Certifying the spin gap of the anion of benzothiophene in the Pariser–Parr–Pople model

The neutral parent is C₈H₆S, with the SMILES c1ccc2sccc2c1. Its nine heavy atoms, numbered in that order, have one π orbital each, and the 10 bonds are 1–2–…–9, 1–9 and 4–8. The Hamiltonian is H = −t Σ hᵢⱼ + Σ εᵢnᵢ + U Σ nᵢ↑nᵢ↓ + Σ Vᵢⱼ(nᵢ − zᵢ)(nⱼ − zⱼ), where hᵢⱼ = Σσ (c†ᵢσ cⱼσ + h.c.) hops along a bond. Here t = 2.4 eV and U = 8 eV. The site energy εᵢ is −6 eV on sulfur 5, and 0 elsewhere. The core charge zᵢ is 2 on atom 5, and 1 elsewhere. The geometry is idealized as flat, with bonds of 1.4 Å and regular rings. The last sum has each pair of atoms once. At r Å apart, Vᵢⱼ is the screened form U/(2√(1 + 0.6117r²)) rounded to 0.01 eV, which at the shortest distances gives 2.70 eV at 1.40 Å, 1.97 eV at 2.265 Å and 1.87 eV at 2.42 Å.

For 11 π electrons in this finite lattice model, E(S) is the lowest energy with total spin S. Which spin lies lowest, and by how much?

Bounds are rounded outwards (lower ones down, upper ones up). Gaps and percentages come from the rounded numbers.

The Hückel levels are −7.846, −4.680, −3.256, −2.132, −1.477, 2.001, 2.694, 3.527 and 5.169 eV, so 11 free electrons leave an open shell, with one in the orbital at 2.001 eV. Atom by atom, the frontier orbital is (0.10, 0.39, −0.43, −0.03, 0.16, −0.51, 0.26, 0.29, −0.47) at 2.001 eV.

S | multiplets | free electrons | E(S) ≤ (numerical eigenvector)
1/2 | 6,048 | −36.78 | −15.320
3/2 | 3,780 | −32.61 | −12.082
5/2 | 720 | −26.95 | −8.469
7/2 | 36 | −18.53 | −3.152

The trial states suggest Δ = E(3/2) − E(1/2) ≈ 3.238 eV, but a positive lower bound on Δ needs a lower bound on E(3/2) above −15.320 eV. We minimize ⟨H⟩ over moments for which ⟨A†B⟩ is a positive semidefinite matrix, and verify the dual solution in interval arithmetic. The sector enters as ⟨A†Z⟩ = 0 for Z = Σnᵢ − 11 and the total Sᶻ − S and S⁺, which annihilate a multiplet's top state. Rung 0 draws A and B from 1, cᵢσ, nᵢ, nᵢ↑nᵢ↓, cᵢ↑cᵢ↓ and the spins Sᵢ, and each later rung adds a family, all together with adjoints, spin-rotated images and i ↔ j.

rung | added | moments | seconds | E(1/2) ≥ | E(3/2) ≥ | Δ ≥ | Δ ≤
0 | – | 495 and 495 | 0.4 | −21.969 | −17.742 | −2.422 | 9.887
1 | nᵢ↓cᵢ↑ on the 9 atoms | 711 and 711 | 0.6 | −17.580 | −14.757 | 0.563 | 5.498
2 | c†ᵢσ cⱼσ′ and cᵢσ cⱼσ′ on the 10 bonds | 2091 and 2091 | 12 | −16.524 | −13.656 | 1.664 | 4.442
3 | Sᶻᵢcⱼ↑ + S⁻ᵢcⱼ↓ on the 10 bonds | 2907 and 2907 | 23 | −16.116 | −13.263 | 2.057 | 4.034
4 | nᵢcⱼ↑ on the 10 bonds | 4287 and 4287 | 60 | −15.912 | −13.001 | 2.319 | 3.830

Rung 1 is the first to prove Δ > 0, and the last bracket is 47% as wide as the expected gap. For the other spins, rung 0 without the condition on S⁺ gives E(S) ≥ −12.190 eV for all S ≥ 5/2. So the ground state is a doublet, and these bounds put every other spin at least 2.319 eV higher. The differences of each rung's two lower bounds, 2.823, 2.868, 2.853 and 2.911 eV from rung 1 on, are only estimates. At rung 2, a rotation-invariant mixture with only ⟨S²⟩ ≥ 15/4 has 889 moments and gives E(3/2) ≥ −16.520 eV, a loss of 2.864 eV. Keeping Sᶻ = 3/2 but dropping the condition on S⁺ gives −13.660 eV, a loss of 0.004 eV.

Some uncertified moments at rung 4, beside the trial states', are:

moment | S = 1/2, optimum | S = 1/2, trial | S = 3/2, optimum | S = 3/2, trial
⟨Sᶻ₁⟩ | 0.023 | −0.019 | 0.181 | 0.202
⟨Sᶻ₂⟩ | 0.065 | 0.067 | 0.169 | 0.119
⟨Sᶻ₃⟩ | 0.103 | 0.150 | 0.187 | 0.207
⟨Sᶻ₄⟩ | 0.018 | −0.023 | 0.140 | 0.145
⟨Sᶻ₅⟩ | 0.022 | 0.011 | 0.110 | 0.139
⟨Sᶻ₆⟩ | 0.098 | 0.109 | 0.240 | 0.219
⟨Sᶻ₇⟩ | 0.019 | 0.006 | 0.184 | 0.172
⟨Sᶻ₈⟩ | 0.027 | 0.024 | 0.064 | −0.022
⟨h₁₂⟩ | 1.199 | 1.299 | 0.979 | 1.132
⟨h₁₉⟩ | 1.151 | 1.156 | 0.847 | 0.578
⟨h₂₃⟩ | 1.060 | 0.986 | 0.939 | 0.958
⟨h₃₄⟩ | 1.060 | 1.044 | 0.935 | 0.898
⟨h₄₅⟩ | 0.862 | 0.918 | 0.680 | 0.569
⟨h₄₈⟩ | 0.989 | 1.076 | 0.848 | 0.956
⟨h₅₆⟩ | 0.856 | 0.861 | 0.794 | 0.824
⟨h₆₇⟩ | 1.227 | 1.262 | 0.781 | 0.817
electrons per orbital at −1.477 | 1.902 | 1.939 | 1.352 | 1.293
electrons per orbital at 2.001 | 0.868 | 0.983 | 0.956 | 0.954
electrons per orbital at 2.694 | 0.261 | 0.121 | 0.742 | 0.980
electrons per orbital at 3.527 | 0.106 | 0.087 | 0.360 | 0.155
electrons per orbital at 5.169 | 0.049 | 0.053 | 0.077 | 0.073